The Neumann gap of a polyomino of 18 squares

· · · A · ·
· B · C · ·
D E F G H I
J K L M · N
O P Q · · R

With ∂ψ/∂n = 0 on the boundary of these 18 unit squares, the continuum −∇² has λ₁ = 0. Bound λ₂. Where is its eigenfunction steepest?

Bounds are rounded outwards (lower ones down, upper ones up). Widths come from the printed bounds.

Let m be the mean of ψ on a square. Over adjacent pairs, Σ(m − m′)² ≤ ∫|∇ψ|², and the variance within the squares is at most ∫|∇ψ|²/π². Adding the variances between and within them gives 1/λ₂ ≤ 1/a + 1/π², where a is the gap of the squares' graph Laplacian.

Dropping DJ, EK, GM, OP and PQ leaves a tree. Join every pair of squares by its path. By Cauchy–Schwarz, 18/a is at most the largest total length of the paths through one link.

link | smaller side | sizes | each side's summed distances to it | total length
FG | ACGHINR | 7, 11 | 13, 22 | 7×11 + 11×13 + 7×22 = 374
FL | JKLMOPQ | 7, 11 | 10, 25 | 7×11 + 11×10 + 7×25 = 362
GH | HINR | 4, 14 | 6, 36 | 4×14 + 14×6 + 4×36 = 284
KL | JKOP | 4, 14 | 4, 38 | 4×14 + 14×4 + 4×38 = 264
HI | INR | 3, 15 | 3, 50 | 3×15 + 15×3 + 3×50 = 240
EF | BDE | 3, 15 | 2, 37 | 3×15 + 15×2 + 3×37 = 186
IN | NR | 2, 16 | 1, 65 | 2×16 + 16×1 + 2×65 = 178
JK | JO | 2, 16 | 1, 53 | 2×16 + 16×1 + 2×53 = 154
CG | AC | 2, 16 | 1, 43 | 2×16 + 16×1 + 2×43 = 134
NR | R | 1, 17 | 0, 81 | 17 + 81 = 98
JO | O | 1, 17 | 0, 69 | 17 + 69 = 86
AC | A | 1, 17 | 0, 59 | 17 + 59 = 76
KP | P | 1, 17 | 0, 55 | 17 + 55 = 72
BE | B | 1, 17 | 0, 53 | 17 + 53 = 70
DE | D | 1, 17 | 0, 53 | 17 + 53 = 70
LM | M | 1, 17 | 0, 45 | 17 + 45 = 62
LQ | Q | 1, 17 | 0, 45 | 17 + 45 = 62

So a ≥ 9/187 and λ₂ ≥ 0.0478. The full Laplacian has the diagonal (1, 1, 2, 2, 4, 3, 4, 2, 2, 3, 4, 4, 2, 2, 2, 3, 2, 1). With 0.113 taken off it, the pivots are 0.887, 0.887, 0.760, 1.89, 2.23, 2.44, 2.16, 1.42, 1.18, 2.20, 2.57, 2.68, 0.463, 0.760, 1.04, −0.338, 20.0, 0.00071. Only P's is negative, so a > 0.113 and λ₂ ≥ 0.111. From above, try a bilinear ψ with these corner values:

  ·   ·   ·   4   4   ·   ·
  ·  −8  −8   4   3   ·   ·
 −9  −9  −7   0   5  13  16
−10  −9  −6  −2   3  15  18
−10  −9  −7  −4  −1  22  22
−10  −9  −8  −7   ·  24  24

Summed from A to R, ∫|∇ψ|² = (4 + 10 + 66 + 4 + 40 + 192 + 174 + 616 + 78 + 6 + 40 + 88 + 154 + 204 + 6 + 16 + 52 + 24)/6 = 887/3, ∫ψ² = (508 + 2308 + 348 + 3082 + 2182 + 600 + 168 + 3220 + 8688 + 3252 + 2182 + 856 + 112 + 13440 + 3252 + 2458 + 1546 + 19056)/36 = 33629/18 and ∫ψ = −1. Without its mean, ψ gives λ₂ ≤ 0.159. On triangles of diameter h, Crouzeix–Raviart elements with Liu's correction, and conforming linear ones, give these lower and upper bounds:

h | edges | lower | upper | width/upper | time
1 | 122 | 0.122 | 0.159 | 23% | 10 ms
1/2 | 460 | 0.132 | 0.147 | 10% | 20 ms
1/4 | 1784 | 0.1359 | 0.1416 | 4.0% | 40 ms
1/8 | 7024 | 0.1376 | 0.1399 | 1.6% | 0.3 s (also bounding λ₃ to λ₆)

As the last mesh also gives λ₃ ≥ 0.336, the level is simple. An accurate trial state spends these percentages of its kinetic energy in each square, uncertified:

 ·  ·  · <1  ·  ·
 · <1  ·  2  ·  ·
<1  2  9 16 32 10
<1  2  5  8  · 10
<1  1  2  ·  ·  1

G, H and I take 58% of it, on 17% of the area.